Ising network of six spins with a mode that reaches one spin

With Pauli matrices X, Y, Z, and no cut-off on the quanta, whose energy is the unit,
H = h + a†a + gV(a + a†), g = 2,
h = 0.25(X₁ + X₂ + X₃ + X₄ + X₅ + X₆) − 0.25(Z₁Z₂ + Z₂Z₃ + Z₂Z₄ + Z₂Z₅ + Z₂Z₆ + Z₃Z₄ + Z₄Z₅ + Z₅Z₆),
V = Z₅.
Enclose the lowest energy E.

Bounds are rounded outwards (lower ones down, upper ones up). Gaps come from the printed numbers.

h has the lowest level −2.348. With |A|² = A†A, dropping |a + gV|² leaves h − 4V² ≥ −6.348, where
V² = 1.
The bound ignores the commutators
C = [h, V] = −0.5iY₅,
D = [V, C] = −X₅,
C†C = 0.25.

Eigenstates have ⟨[H, Va]⟩ = ⟨(C − V)a − gV²⟩ = 0. Adding cg times this and its adjoint turns the square into |a + g(1 − c)V − gcC|², and leaves h − g²[(1 + c²)V² − c(1 − c)D + c²C†C]. Its lowest level, a lower bound on E for any c, is at least −6.324 at c = 0.02, −6.317 at 0.03, −6.312 at 0.05, −6.357 at 0.1 and −6.465 at 0.15 (near the best of eleven values tried, 20 ms in all). For c = 0.05 the operator is
h − 4.01V² + 0.19D − 0.01C†C = −4.0125 + 0.25(X₁ + X₂ + X₃ + X₄ + X₆) + 0.06X₅ − 0.25(Z₁Z₂ + Z₂Z₃ + Z₂Z₄ + Z₂Z₅ + Z₂Z₆ + Z₃Z₄ + Z₄Z₅ + Z₅Z₆).

The adiabatic bound works with the coordinate q = (a + a†)/2 instead. The zero-point energy of an oscillator of frequency κ gives a†a ≥ (1 − κ²)q² − (1 − κ)/2, and what is left can be minimized at each q. The lowest level of h + 4qV is concave in q, so it lies above its chords, and its slope is at most 4 in size. At q = 0, ±0.4, …, ±2.4 it is at least −2.348, −3.908, −5.502, −7.1, −8.699, −10.298, −11.897. With κ = 0.05 the worst piece is −2.303 − 3.9975q + 0.9975q² − 0.475, at q ≈ 2.004, so E ≥ −6.784. A finer and wider grid gives −6.783 at κ = 0.05, and a coherent state at q = 2 gives E ≤ −6.297.

Ritz gives −3.871 with 1 quantum, −4.743 with 2, −5.669 with 4, −6.236 with 8 and −6.297703 with 16. From below, E ≥ x if every 64×64 pivot Fₙ = h + n − x − (n + 1)g²VFₙ₊₁⁻¹V is positive, where a completed square shows Fₙ ≥ n/2 for large n. With that and Ritz at 37 quanta, E is in [−6.2977144, −6.2977143] (0.2 s). Relative to the shift from h's level (≈ 3.95) the gaps are 1.3% (square), 0.36% (commutator) and 12% (adiabatic).

uncertified means | h | D
lowest level at c = 0 | −2.35 | 0.38
at c = 0.05 | −2.32 | 0.13
Ritz state, with ⟨a†a⟩ ≈ 4.0 | −2.30 | 0.03

As g varies, with the lower bounds on the left:
g | square | commutator (c) | adiabatic (κ) | E | coherent state
0.5 | −2.598 | −2.593 (0.1) | −2.900 (0.55) | [−2.581, −2.580] | −2.570
1 | −3.348 | −3.332 (0.1) | −3.747 (0.25) | [−3.309, −3.308] | −3.305
1.5 | −4.598 | −4.572 (0.05) | −5.023 (0.1) | [−4.551, −4.550] | −4.549
2 | −6.348 | −6.312 (0.05) | −6.783 (0.05) | [−6.298, −6.297] | −6.297
3 | −11.348 | −11.305 (0.03) | −11.794 (0.05) | [−11.296, −11.295] | −11.295
4 | −18.348 | −18.306 (0.01) | −18.795 (0) | [−18.295, −18.294] | −18.294